Temple's bound with a proved gap for a 12-site piece of the triangular lattice in the Hubbard model

The sites, with one orbital each, lie on a triangular grid:

   1
 2   3   4   5
       6   7   8   9
            10  11
              12

The 20 nearest-neighbour bonds are 1–2–3–4–5, 6–7–8–9, 10–11–12, 1–3, 3–6, 4–6, 4–7, 5–7, 5–8, 7–10, 8–10, 8–11, 9–11 and 10–12. The Hamiltonian is H = −t Σ hᵢⱼ + U Σ nᵢ↑nᵢ↓, where hᵢⱼ = Σσ (c†ᵢσ cⱼσ + h.c.) hops along a bond. Here t = 1 and U = 2, so energies are in units of t.

With five electrons and total spin 1/2, this finite lattice model has 8,580 multiplets, with energies E₀ ≤ E₁ ≤ …. We bound E₀ from both sides, using only products of the Hamiltonian with vectors.

Bounds are rounded outwards: lower ones (including Temple's ρ) down, and upper ones (the mean energies) up. Differences and percentages come from the printed numbers.

Temple's inequality says that a state with mean energy m and variance σ² gives E₀ ≥ m − σ²/(ρ − m), provided that m < ρ ≤ E₁. It follows from ⟨(H − E₀)(H − ρ)⟩ ≥ 0. A Ritz value for E₁ is an upper bound, so it can't serve as ρ. But the repulsion is positive, so no level Eⱼ falls as U grows, and at U = 0 all are known. The one-electron levels are −3.7734, −2.7085, −1.7385, −0.7476, −0.3495, 0.2760, 1, 1.1465, 1.3072, 1.4884, 2 and 2.0994. Listing their occupations from the lowest up, the free doublets begin:

level | occupations | energy
E₀ | 221 | −14.7023
E₁ | 212 | −13.7323
E₂ | 2201 | −13.7114
E₃ | 22001 | −13.3133
E₄–E₅ | 2111 | −12.7414

The free E₁ gives ρ = −13.733, but at U = 2 the best trial state has m = −13.8264925, which leaves little room. So start from E₃ ≥ −13.314 and raise U in steps, with the start and the steps planned from the numerical low spectrum up to the final U. Eⱼ ≥ x means that at most j levels lie below x, so finding i of them in a window under x leaves at most j − i below the window, there and at all larger U. Residuals verify each value to 10⁻⁴ (0.04 s in all, without the planning).

U | known | eigenvalues found below that | conclusion
0.75 | E₃ ≥ −13.314 | −13.3346, −13.3736 | E₁ ≥ −13.374

So ρ = −13.374 is valid at U = 2. The trial states are Lanczos vectors grown from the free ground doublet, which has Σ⟨nᵢ↑nᵢ↓⟩ = 2×0.0230 + 0.0920 + 0.0683 + 0.0225 + 0.0357 + 0.0645 + 0.0618 + 0.0102 + 0.0455 + 0.0711 + 0.0126 = 0.5302, and so m ≈ −14.7023 + 2×0.5302. The tridiagonal matrix begins with −13.64, −4.73, −3.75, −0.42, −3.49 on its diagonal and 1.23, 2.48, 5.62, 5.67 beside it. Lehmann's bound is Temple's for the vector of the same Krylov space that makes it highest. Widths are shares of the 0.185 that m gains in all.

Lanczos steps | m ≥ E₀ | σ² | ρ − m | Temple | width | Lehmann | width
0 | −13.641 | 1.51 | 0.267 | −19.3 | 3059% | −19.3 | 3059%
1 | −13.807 | 0.110 | 0.433 | −14.07 | 142% | −14.05 | 131%
2 | −13.819 | 0.0393 | 0.445 | −13.908 | 48% | −13.883 | 35%
3 | −13.823 | 0.0125 | 0.449 | −13.851 | 15% | −13.843 | 11%
4 | −13.8248 | 0.00567 | 0.4508 | −13.838 | 7.1% | −13.8322 | 4.0%
6 | −13.8260 | 0.00168 | 0.4520 | −13.8298 | 2.1% | −13.8277 | 0.92%
8 | −13.82637 | 0.000565 | 0.45237 | −13.8277 | 0.72% | −13.82686 | 0.26%
10 | −13.826478 | 0.000096 | 0.452478 | −13.82670 | 0.12% | −13.82659 | 0.061%
12 | −13.8264925 | 0.000014 | 0.4524925 | −13.826524 | 0.017% | −13.826511 | 0.010%

Taking E₀ ≈ −13.8264925, after one step the upper bound is off by 0.019 and Temple's by 0.24. The inequality allows the admixed states to sit at ρ, 0.452 above E₀, while their typical excitation energy σ²/(m − E₀) is 0.110/0.019 ≈ 5.8. The numerical E₁ ≈ −12.903 in place of ρ would narrow Temple's last bracket by a factor of 2.04. Temple's last bound is −13.826524, and Lehmann's best gives −13.826511 ≤ E₀ ≤ −13.8264925. This doublet is nondegenerate, with the next at least 0.4524925 higher.